Hydrogen in a spherical cavity with a Neumann wall: Temple and Lehmann bounds

In atomic units, H = −½∇² − 1/r acts in the 3D continuum region r < 6, with ∂ψ/∂r = 0 at r = 6. Enclose E, the lowest level with ℓ = 0. Levels are counted within that sector.

Bounds, including intermediate ones, are rounded outwards (lower ones down, upper ones up). Gaps and percentages come from the printed numbers.

If E < ρ ≤ E₂, the second level, then (H − E)(H − ρ) ≥ 0. That gives Temple's E ≥ ⟨H⟩ − variance/(ρ − ⟨H⟩) whenever ⟨H⟩ < ρ. A polynomial with one node whose local energy Hψ/ψ is proved to exceed −0.179 shows that E₂ does too. Rounding down, take ρ = −0.18.

Put r = 6x and write the radial function as f(x). On 0 < x < 1,
  Hf = [−x f″ − 2f′ − 12f]/(72x).
The measure is x² dx, and f needs f′(1) = 0. The first four basis functions are
  f₁ = 1,  Hf₁ = −(1/6)/x
  f₂ = 2x − x²,  Hf₂ = −(1/18)/x − 1/4 + (1/6)x
  f₃ = 3x² − 2x³,  Hf₃ = −1/4 − (1/6)x + (1/3)x²
  f₄ = 4x³ − 3x⁴,  Hf₄ = −(2/3)x + (1/6)x² + ½x³
i, j | ⟨fᵢ, fⱼ⟩ | ⟨fᵢ, Hfⱼ⟩ | ⟨Hfᵢ, Hfⱼ⟩
1, 1 | 1/3 | −1/12 | 1/36
1, 2 | 3/10 | −5/72 | 1/48
2, 2 | 29/105 | −8/135 | 53/3240
1, 3 | 4/15 | −7/120 | 7/432
2, 3 | 1/4 | −127/2520 | 43/3240
3, 3 | 29/126 | −3/70 | 17/1512
1, 4 | 5/21 | −1/20 | 29/2160
2, 4 | 19/84 | −73/1680 | 32/2835
3, 4 | 19/90 | −37/1008 | 5/504
4, 4 | 97/495 | −13/420 | 139/15120

Alone, f₁ has ⟨H⟩ = −1/4 ≈ −0.2500 and variance 0.02083. Subtracting 0.02083/0.07 ≈ 0.298 gives E ≥ −0.548.
The 2×2 secular equation 1872ε² + 1000ε + 105 = 0 has roots −0.39058 and −0.14360 (rounded up), so E ≤ −0.39058. Lehmann's vector, which maximizes the Temple bound, is near
  f = 3f₁ + f₂ = 3 + 2x − x²,
  Hf = −(5/9)/x − 1/4 + (1/6)x,
with ⟨H⟩ = −2317/9594 ≈ −0.2415 and variance 0.01877. Subtracting 0.01877/0.0615 ≈ 0.305 gives E ≥ −0.547.
The 3×3 secular equation 396ε³ + 143ε² − 39ε − 9 = 0 has roots −0.46778, −0.17344 and 0.28012 (rounded up), so E ≤ −0.46778. Lehmann's vector is near
  f = 2f₂ − f₃ = 4x − 5x² + 2x³,
  Hf = −(1/9)/x − 1/4 + ½x − (1/3)x²,
with ⟨H⟩ = −148/633 ≈ −0.2338 and variance 0.01577. Subtracting 0.01577/0.0538 ≈ 0.293 gives E ≥ −0.527.
The 4×4 secular equation 9504ε⁴ − 6336ε³ − 5134ε² + 637ε + 231 = 0 has roots −0.49589, −0.17813, 0.25295 and 1.0878 (rounded up), so E ≤ −0.49589. Lehmann's vector is near
  f = 4f₁ − 15f₂ + 10f₃ − 2f₄ = 4 − 30x + 45x² − 28x³ + 6x⁴,
  Hf = (1/6)/x + 5/4 − (17/6)x + 3x² − x³,
with ⟨H⟩ = −8723/40564 ≈ −0.2150 and variance 0.01066. Subtracting 0.01066/0.035 ≈ 0.305 gives E ≥ −0.520.

More polynomials close the gap, which is given relative to Δ = E₂ − E ≈ 0.323:
functions | Ritz upper | Temple with Ritz's vector | Lehmann lower | gap/Δ | seconds
1 | −0.24 | −0.55 | −0.55 | 0.96 | 0.001
2 | −0.39 | −0.87 | −0.55 | 0.50 | 0.002
3 | −0.467 | −0.794 | −0.520 | 0.16 | 0.003
4 | −0.495 | −0.600 | −0.519 | 0.074 | 0.004
6 | −0.50110 | −0.50278 | −0.50207 | 0.0030 | 0.006
8 | −0.5011393 | −0.5011449 | −0.5011419 | 8.0e-6 | 0.01
11 | −0.501139438506 | −0.501139438647 | −0.501139438558 | 1.6e-10 | 0.02

At ρ = −0.18, raising the lower bound from −0.519 to −0.501139438558 closes 74% of the 4-function gap.

Local-energy bounds on the lowest level at four values of ℓ:
ℓ | lower | upper
0 | −0.50114 | −0.50113
1 | −0.17329 | −0.17328
2 | −0.05556 | −0.05555
3 | 0.08135 | 0.08136
So E lies below every level of ℓ = 1, 2 and 3.